Order of two Bloch levels at H in a hexagonal lattice with space group P3̄m1

A particle in the infinite continuum has H = −∇² + V, with

V = −0.3 C₁ + 0.1 C₂
C₁ = cos z
C₂ = cos(x + z) + cos(y − z) + cos(x − y − z)

The coordinates are the phases bᵢ·r of the cell's reciprocal basis, so ∇² = ∂x² + ∂x∂y + ∂y² + 1.5∂z², with energies in units of ħ²b₁²/2m. Reciprocal vectors G = (h, j, l) have integer entries, and |G|² = h² + hj + j² + 1.5l².

At Bloch vectors ±k, with k = (1/3, 1/3, 1/2), sector A is odd under (x, y, z) → (−y, −x, z) and (y, −x + y, −z). Sector B is odd under (−x + y, y, z) and (−x, −x + y, −z). Bound their lowest levels, E_A and E_B, and Δ = E_B − E_A.

Bounds are rounded outwards (lower ones down, upper ones up). Percentages, and bounds on Δ for this V, come from the printed numbers.

Term by term V ≥ −(0.3×1 + 0.1×3) = −0.6, and subdividing the cell proves V ≥ v = −0.52.

Sector A has symmetrized waves of kinetic energy 17/24, 41/24, 65/24, …, of which ten are needed.

function | kinetic energy t | mean square
f₁ = [sin(2x/3 − y/3) − sin(x/3 − 2y/3) − sin(x/3 + y/3)] cos(z/2) | 17/24 | 3/4
f₂ = [sin(4x/3 − 2y/3) − sin(2x/3 − 4y/3) − sin(2x/3 + 2y/3)] cos(z/2) | 41/24 | 3/4
f₃ = sin(5x/3 − 4y/3 − z/2) + sin(5x/3 − y/3 + z/2) − sin(4x/3 − 5y/3 − z/2) − sin(4x/3 + y/3 + z/2) − sin(x/3 − 5y/3 + z/2) − sin(x/3 + 4y/3 − z/2) | 65/24 | 3
f₄ = sin(5x/3 − 4y/3 + z/2) + sin(5x/3 − y/3 − z/2) − sin(4x/3 − 5y/3 + z/2) − sin(4x/3 + y/3 − z/2) − sin(x/3 − 5y/3 − z/2) − sin(x/3 + 4y/3 + z/2) | 65/24 | 3
f₅ = [sin(2x/3 − y/3) − sin(x/3 − 2y/3) − sin(x/3 + y/3)] cos(3z/2) | 89/24 | 3/4
f₆ = [sin(4x/3 − 2y/3) − sin(2x/3 − 4y/3) − sin(2x/3 + 2y/3)] cos(3z/2) | 113/24 | 3/4
f₇ = sin(5x/3 − 4y/3 − 3z/2) + sin(5x/3 − y/3 + 3z/2) − sin(4x/3 − 5y/3 − 3z/2) − sin(4x/3 + y/3 + 3z/2) − sin(x/3 − 5y/3 + 3z/2) − sin(x/3 + 4y/3 − 3z/2) | 137/24 | 3
f₈ = [sin(2x/3 − y/3) − sin(x/3 − 2y/3) − sin(x/3 + y/3)] cos(5z/2) | 233/24 | 3/4
f₉ = [sin(4x/3 − 2y/3) − sin(2x/3 − 4y/3) − sin(2x/3 + 2y/3)] cos(5z/2) | 257/24 | 3/4
f₁₀ = sin(5x/3 − 4y/3 − 5z/2) + sin(5x/3 − y/3 + 5z/2) − sin(4x/3 − 5y/3 − 5z/2) − sin(4x/3 + y/3 + 5z/2) − sin(x/3 − 5y/3 + 5z/2) − sin(x/3 + 4y/3 − 5z/2) | 281/24 | 3

C₁f₁ = (1/2) f₁ + (1/2) f₅
C₂f₁ = (1/2) f₁ − (1/2) f₂ + (1/4) f₃ + (1/2) f₅ − (1/2) f₆ + (1/4) f₇
Vf₁ = −0.1 f₁ − 0.05 f₂ + 0.025 f₃ − 0.1 f₅ − 0.05 f₆ + 0.025 f₇
C₁f₅ = (1/2) f₁ + (1/2) f₈
C₂f₅ = (1/2) f₁ − (1/2) f₂ + (1/4) f₄ + (1/2) f₈ − (1/2) f₉ + (1/4) f₁₀
Vf₅ = −0.1 f₁ − 0.05 f₂ + 0.025 f₄ − 0.1 f₈ − 0.05 f₉ + 0.025 f₁₀

So f₁ has energy θ = 17/24 − 0.1 = 73/120, and squared couplings (after normalization) w₂ = 0.05² = 0.0025, w₃ = 0.025²×4 = 0.0025, w₅ = 0.1² = 0.01, w₆ = 0.05² = 0.0025 and w₇ = 0.025²×4 = 0.0025. Orthogonal to f₁ and f₅, H ≥ t + v ≥ 41/24 − 0.52 = 713/600. So E = 0.5977 is a lower bound if the Schur complement of H − E on f₁ and f₅ is nonnegative. Each other function lowers that by at most the product of its couplings over t + v − E, which leaves 3/4 × [[a, b], [b, c]], with
a = 319/30000 − 0.0025/(17719/30000) − 0.0025/(47719/30000) − 0.0025/(107719/30000) − 0.0025/(137719/30000) ≥ 0.00358
c = 93319/30000 − 0.0025/(17719/30000) − 0.0025/(47719/30000) − 0.01/(257719/30000) − 0.0025/(287719/30000) − 0.0025/(317719/30000) ≥ 3.10316
|b| = |−0.1 − 0.0025/(17719/30000)| ≤ 0.10424
As a > 0 and ac ≥ b², E_A ≥ 0.5977. From above, f₁ + u f₅ has energy (73/120 − 0.2 u + (89/24) u²)/(1 + u²), and u = 0.032 gives E_A ≤ 0.6052.

Sector B starts at t = 17/24, 41/24, 65/24, …, of which ten are needed.

function | t | mean square
g₁ = [sin(2x/3 − y/3) − sin(x/3 − 2y/3) − sin(x/3 + y/3)] sin(z/2) | 17/24 | 3/4
g₂ = [sin(4x/3 − 2y/3) − sin(2x/3 − 4y/3) − sin(2x/3 + 2y/3)] sin(z/2) | 41/24 | 3/4
g₃ = cos(5x/3 − 4y/3 − z/2) − cos(5x/3 − y/3 + z/2) − cos(4x/3 − 5y/3 − z/2) + cos(4x/3 + y/3 + z/2) + cos(x/3 − 5y/3 + z/2) − cos(x/3 + 4y/3 − z/2) | 65/24 | 3
g₄ = cos(5x/3 − 4y/3 + z/2) − cos(5x/3 − y/3 − z/2) − cos(4x/3 − 5y/3 + z/2) + cos(4x/3 + y/3 − z/2) + cos(x/3 − 5y/3 − z/2) − cos(x/3 + 4y/3 + z/2) | 65/24 | 3
g₅ = [sin(2x/3 − y/3) − sin(x/3 − 2y/3) − sin(x/3 + y/3)] sin(3z/2) | 89/24 | 3/4
g₆ = [sin(4x/3 − 2y/3) − sin(2x/3 − 4y/3) − sin(2x/3 + 2y/3)] sin(3z/2) | 113/24 | 3/4
g₇ = cos(5x/3 − 4y/3 − 3z/2) − cos(5x/3 − y/3 + 3z/2) − cos(4x/3 − 5y/3 − 3z/2) + cos(4x/3 + y/3 + 3z/2) + cos(x/3 − 5y/3 + 3z/2) − cos(x/3 + 4y/3 − 3z/2) | 137/24 | 3
g₈ = [sin(2x/3 − y/3) − sin(x/3 − 2y/3) − sin(x/3 + y/3)] sin(5z/2) | 233/24 | 3/4
g₉ = [sin(4x/3 − 2y/3) − sin(2x/3 − 4y/3) − sin(2x/3 + 2y/3)] sin(5z/2) | 257/24 | 3/4
g₁₀ = cos(5x/3 − 4y/3 − 5z/2) − cos(5x/3 − y/3 + 5z/2) − cos(4x/3 − 5y/3 − 5z/2) + cos(4x/3 + y/3 + 5z/2) + cos(x/3 − 5y/3 + 5z/2) − cos(x/3 + 4y/3 − 5z/2) | 281/24 | 3

C₁g₁ = −(1/2) g₁ + (1/2) g₅
C₂g₁ = −(1/2) g₁ + (1/2) g₂ − (1/4) g₃ + (1/2) g₅ − (1/2) g₆ + (1/4) g₇
Vg₁ = 0.1 g₁ + 0.05 g₂ − 0.025 g₃ − 0.1 g₅ − 0.05 g₆ + 0.025 g₇
C₁g₅ = (1/2) g₁ + (1/2) g₈
C₂g₅ = (1/2) g₁ − (1/2) g₂ − (1/4) g₄ + (1/2) g₈ − (1/2) g₉ + (1/4) g₁₀
Vg₅ = −0.1 g₁ − 0.05 g₂ − 0.025 g₄ − 0.1 g₈ − 0.05 g₉ + 0.025 g₁₀

Here θ = 17/24 + 0.1 = 97/120, and w₂ = 0.05² = 0.0025, w₃ = 0.025²×4 = 0.0025, w₅ = 0.1² = 0.01, w₆ = 0.05² = 0.0025 and w₇ = 0.025²×4 = 0.0025. Keeping g₁ and g₅, with E = 0.7958 below 41/24 − 0.52:
a = 47/3750 − 0.0025/(736/1875) − 0.0025/(2611/1875) − 0.0025/(6361/1875) − 0.0025/(8236/1875) ≥ 0.00306
c = 5461/1875 − 0.0025/(736/1875) − 0.0025/(2611/1875) − 0.01/(15736/1875) − 0.0025/(17611/1875) − 0.0025/(19486/1875) ≥ 2.90267
|b| = |−0.1 + 0.0025/(736/1875)| ≤ 0.09364
As a > 0 and ac ≥ b², E_B ≥ 0.7958. From above, g₁ + u g₅ has energy (97/120 − 0.2 u + (89/24) u²)/(1 + u²), and u = 0.034 gives E_B ≤ 0.8049.

So far 0.1906 ≤ Δ ≤ 0.2072, which already puts A lower. Now let P project on a sector's n functions of least kinetic energy, listed above or not. Ritz's upper bound ignores the rest. Schur's lower bound keeps the couplings to them, but lowers V to −0.52 among them. Aronszajn's lowers W = V + 0.52 ≥ 0 to WP(PWP)⁻¹PW, and also bounds the second level, which Temple's inequality needs.

sector | n | Ritz (upper) | Schur | Aronszajn | Temple | (upper − best lower)/splitting | time
A | 1 | 0.609 | 0.597 | 0.597 | 0.574 | 6.0% | 3 ms
A | 4 | 0.6046 | 0.5989 | 0.5990 | 0.5869 | 2.8% | 4 ms
A | 11 | 0.5997855 | 0.5997798 | 0.5997799 | 0.5997339 | 0.0028% | 4 ms
A | 25 | 0.5997814 | 0.5997801 | 0.5997801 | 0.5997674 | 0.00065% | 4 ms
B | 1 | 0.809 | 0.794 | 0.794 | 0.757 | 7.5% | 4 ms
B | 4 | 0.8047 | 0.7995 | 0.7996 | 0.7915 | 2.5% | 4 ms
B | 11 | 0.8004253 | 0.8004205 | 0.8004206 | 0.8003857 | 0.0023% | 5 ms
B | 25 | 0.8004219 | 0.8004207 | 0.8004208 | 0.8004114 | 0.00055% | 6 ms

Hence 0.2006394 ≤ Δ ≤ 0.2006418, and A is lower. Among all the levels at this k (uncertified), E_A is band 3 and E_B is band 4.

First-order perturbation theory gives Δ = 0.2. Second order gives 73/120 − 0.0025/1 − 0.0025/2 − 0.01/3 − 0.0025/4 − 0.0025/5 ≈ 0.600125 for A, which is provably too high, by about 0.17% of |Δ|. For B it gives 97/120 − 0.0025/1 − 0.0025/2 − 0.01/3 − 0.0025/4 − 0.0025/5 ≈ 0.800125, which is provably too low, by about 0.15% of |Δ|.

By Hellmann–Feynman, ⟨C⟩ is a level's slope in that term's amplitude. The means in the converged states are uncertified, and the last column is proved.

term | mean in f₁ | in state A | in g₁ | in state B | Δ without the term
C₁ | 1/2 | 0.53 | −1/2 | −0.47 | [−0.0999, −0.0998]
C₂ | 1/2 | 0.42 | −1/2 | −0.55 | [0.299, 0.300]

Removing C₁ reverses the order.